Borromean windows of ABCD and its parts, in Gaussian wells

Particles move in the three-dimensional continuum at zero total momentum, with H = Σkᵢpᵢ² + gΣxᵢⱼ v(rᵢⱼ), p = −i∇ and v(r) = −exp(−r²). Here k = ħ²/2m is 1/10 for A, 1 for B, 1/5 for C and 1/5 for D, and x is 1 for AB, 0.23 for AC, 0.27 for AD, 0 for BC, 0.55 for BD and 0.18 for CD. For ABC, ABD, ACD, BCD and ABCD, numbered as written, bound the critical g above which H has negative spectrum. Which can be bound while none of their parts is?

Bounds are rounded outwards (lower ones down, upper ones up), which can only narrow a proved window. The table's ratios come from the printed bounds, and are also rounded outwards.

Counting nodes at zero energy shows that p² + gv first binds at g₀ ∈ [2.684, 2.6841]. So a pair binds at g₀(kᵢ + kⱼ)/x, which is in [2.952, 2.953] for AB, [3.500, 3.501] for AC, [2.982, 2.983] for AD, [5.856, 5.857] for BD and [5.964, 5.965] for CD.
If the kinetic energy T is at least Σaᵢⱼpᵢⱼ², with each pᵢⱼ conjugate to rᵢⱼ, then H ≥ 0 for g ≤ g₀ min(a/x). The naive shares (kᵢ + kⱼ)/(number of bodies − 1) drop each pair's overall motion, and Hall and Post's (kᵢ + kⱼ)(mᵢ + mⱼ)/Σm do not. Better still, take a simplex with squared edges Dᵢⱼ, put (Dⱼₗ − Dᵢₗ)/2Dᵢⱼ of each spectator's pₗ into pᵢⱼ, match T whenever pᵢ = −pⱼ and the rest vanish, and tune D until a is nearly proportional to x. Shares and their equations are exact rationals, used unrounded, and decimals of a/x are rounded down. In the other direction, a trial state has negative energy above g = ⟨T⟩/⟨−Σxv⟩.

ABC. For AB and AC, the naive a/x = (11/20, 15/23) gives 1.476, and Hall and Post's (0.7562, 1.222) gives 2.029. Better, C's motion relative to AB has the kinetic coefficient 16/55, which its own pairs can share, and that holds them unbound up to g₀ × (16/55)/0.23 ≥ 3.394. So AB's bound, 2.952, applies to ABC too.

ABD. For AB, AD and BD, the naive a/x = (11/20, 5/9, 12/11) gives 1.476, and Hall and Post's (0.7562, 25/24, 9/11) gives 2.029. Edges D₁₂ = 35, D₁₃ = 19 and D₂₃ = 43 give p₁₂ = (p₁ − p₂)/2 + (12/35)p₃, p₁₃ = (p₁ − p₃)/2 + (4/19)p₂ and p₂₃ = (p₂ − p₃)/2 − (8/43)p₁. Matching needs
a₁₂ + 0.0838 a₁₃ + 0.4707 a₂₃ ≈ 1.1
0.0247 a₁₂ + a₁₃ + 0.0986 a₂₃ ≈ 0.3
0.7104 a₁₂ + 0.5048 a₁₃ + a₂₃ ≈ 1.2
so T ≈ 0.8577 p₁₂² + 0.2322 p₁₃² + 0.4735 p₂₃². Now a/x ≥ (0.8576, 0.8598, 0.8608), and nothing binds up to 2.301. A Gaussian with ⟨r²⟩ ≈ (3.12, 2.07, 4.02) has ⟨T⟩ ≤ 1.139 and ⟨Σxv⟩ ≤ −0.3364, so its energy is negative from g = 3.386.

ACD. For AC, AD and CD, the naive a/x = (15/23, 5/9, 10/9) gives 1.491, and Hall and Post's (45/46, 5/6, 10/9) gives 2.236. Edges D₁₂ = 43, D₁₃ = 35 and D₂₃ = 55 give p₁₂ = (p₁ − p₂)/2 + (10/43)p₃, p₁₃ = (p₁ − p₃)/2 + (6/35)p₂ and p₂₃ = (p₂ − p₃)/2 − (4/55)p₁. Matching needs
a₁₂ + 0.1080 a₁₃ + 0.3280 a₂₃ ≈ 0.3
0.0715 a₁₂ + a₁₃ + 0.1826 a₂₃ ≈ 0.3
0.5366 a₁₂ + 0.4508 a₁₃ + a₂₃ ≈ 0.4
so T ≈ 0.2171 p₁₂² + 0.2536 p₁₃² + 0.1692 p₂₃². Now a/x ≥ (0.9440, 0.9392, 0.9397), and nothing binds up to 2.520. A Gaussian with ⟨r²⟩ ≈ (3.03, 2.66, 3.92) has ⟨T⟩ ≤ 0.4729 and ⟨Σxv⟩ ≤ −0.1284, so its energy is negative from g = 3.684.

BCD. For BD and CD, the naive a/x = (12/11, 10/9) gives 2.928, and Hall and Post's (1.190, 2.020) gives 3.193. Edges D₁₂ = 69, D₁₃ = 53 and D₂₃ = 27 give p₁₂ = (p₁ − p₂)/2 − (13/69)p₃, p₁₃ = (p₁ − p₃)/2 − (21/53)p₂ and p₂₃ = (p₂ − p₃)/2 − (8/27)p₁. Matching needs
a₁₂ + 0.8032 a₁₃ + 0.6341 a₂₃ ≈ 1.2
0.4739 a₁₂ + a₁₃ + 0.0415 a₂₃ ≈ 1.2
0.0971 a₁₂ + 0.0108 a₁₃ + a₂₃ ≈ 0.4
so T ≈ 0.006188 p₁₂² + 1.181 p₁₃² + 0.3867 p₂₃². Now a/x ≥ (2.147, 2.148), and nothing binds up to 5.762. A Gaussian with ⟨r²⟩ ≈ (5.14, 3.05, 2.85) has ⟨T⟩ ≤ 1.180 and ⟨Σxv⟩ ≤ −0.1403, so its energy is negative from g = 8.411.

ABCD. For AB, AC, AD, BD and CD, the naive a/x = (11/30, 10/23, 10/27, 8/11, 20/27) gives 0.984, and Hall and Post's (0.5761, 0.9316, 0.7936, 0.6233, 1.058) gives 1.546. Edges D₁₂ = 194, D₁₃ = 167, D₁₄ = 92, D₂₃ = 324, D₂₄ = 231 and D₃₄ = 196 give p₁₂ = (p₁ − p₂)/2 + (157/388)p₃ + (139/388)p₄, p₁₃ = (p₁ − p₃)/2 + (65/167)p₂ + (52/167)p₄, p₁₄ = (p₁ − p₄)/2 + (37/184)p₂ + (29/184)p₃, p₂₃ = (p₂ − p₃)/2 − (1/24)p₁ − (35/648)p₄, p₂₄ = (p₂ − p₄)/2 − (17/77)p₁ − (64/231)p₃ and p₃₄ = (p₃ − p₄)/2 − (75/392)p₁ − (93/392)p₂. Matching needs
a₁₂ + 0.0123 a₁₃ + 0.0893 a₁₄ + 0.2934 a₂₃ + 0.5195 a₂₄ + 0.0021 a₃₄ ≈ 1.1
0.0091 a₁₂ + a₁₃ + 0.1172 a₁₄ + 0.2101 a₂₃ + 0.0032 a₂₄ + 0.4779 a₃₄ ≈ 0.3
0.0201 a₁₂ + 0.0356 a₁₃ + a₁₄ + 0.00015 a₂₃ + 0.0780 a₂₄ + 0.0953 a₃₄ ≈ 0.3
0.8184 a₁₂ + 0.7907 a₁₃ + 0.0019 a₁₄ + a₂₃ + 0.6038 a₂₄ + 0.5435 a₃₄ ≈ 1.2
0.7366 a₁₂ + 0.0061 a₁₃ + 0.4915 a₁₄ + 0.3069 a₂₃ + a₂₄ + 0.0690 a₃₄ ≈ 1.2
0.0022 a₁₂ + 0.6583 a₁₃ + 0.4324 a₁₄ + 0.1989 a₂₃ + 0.0497 a₂₄ + a₃₄ ≈ 0.4
so T ≈ 0.8375 p₁₂² + 0.1917 p₁₃² + 0.2262 p₁₄² + 0.003352 p₂₃² + 0.4593 p₂₄² + 0.1507 p₃₄². Now a/x ≥ (0.8375, 0.8334, 0.8377, 0.8351, 0.8371), and nothing binds up to 2.236. A Gaussian with ⟨r²⟩ ≈ (3.18, 3.04, 1.92, 5.53, 3.98, 3.64) has ⟨T⟩ ≤ 1.360 and ⟨Σxv⟩ ≤ −0.4109, so its energy is negative from g = 3.310.

Sums of correlated Gaussians (their number and time in brackets) give upper bounds. A cluster also has negative spectrum once any part of it does, which gives the better upper bound 2.953 for ABC (from AB) and 5.857 for BCD (from BD). The last column is the critical g relative to the g at which one of the cluster's pairs first binds, so it is at most 1.
cluster | critical g ≥ | ≤, small basis | ≤, large basis | ratio
ABC | 2.952 | 2.960 (8, 0.09 s) | 2.955 (32, 0.7 s) | [0.999, 1.000]
ABD | 2.301 | 2.731 (8, 0.08 s) | 2.697 (32, 0.6 s) | [0.779, 0.914]
ACD | 2.520 | 2.997 (8, 0.08 s) | 2.943 (32, 0.5 s) | [0.844, 0.987]
BCD | 5.762 | 5.888 (8, 0.1 s) | 5.859 (32, 0.8 s) | [0.983, 1.000]
ABCD | 2.236 | 2.734 (10, 0.1 s) | 2.677 (48, 2.2 s) | [0.757, 0.907]
ABC has exactly the critical g of AB, and so no window. ABD is bound with no bound part for 2.697 < g ≤ 2.952. ACD is bound with no bound part for 2.943 < g ≤ 2.982. For BCD no window below the pair's 5.856 is proved. ABCD has negative spectrum before any pair does, but ABD is only excluded up to 2.301, so which of them binds first is undecided.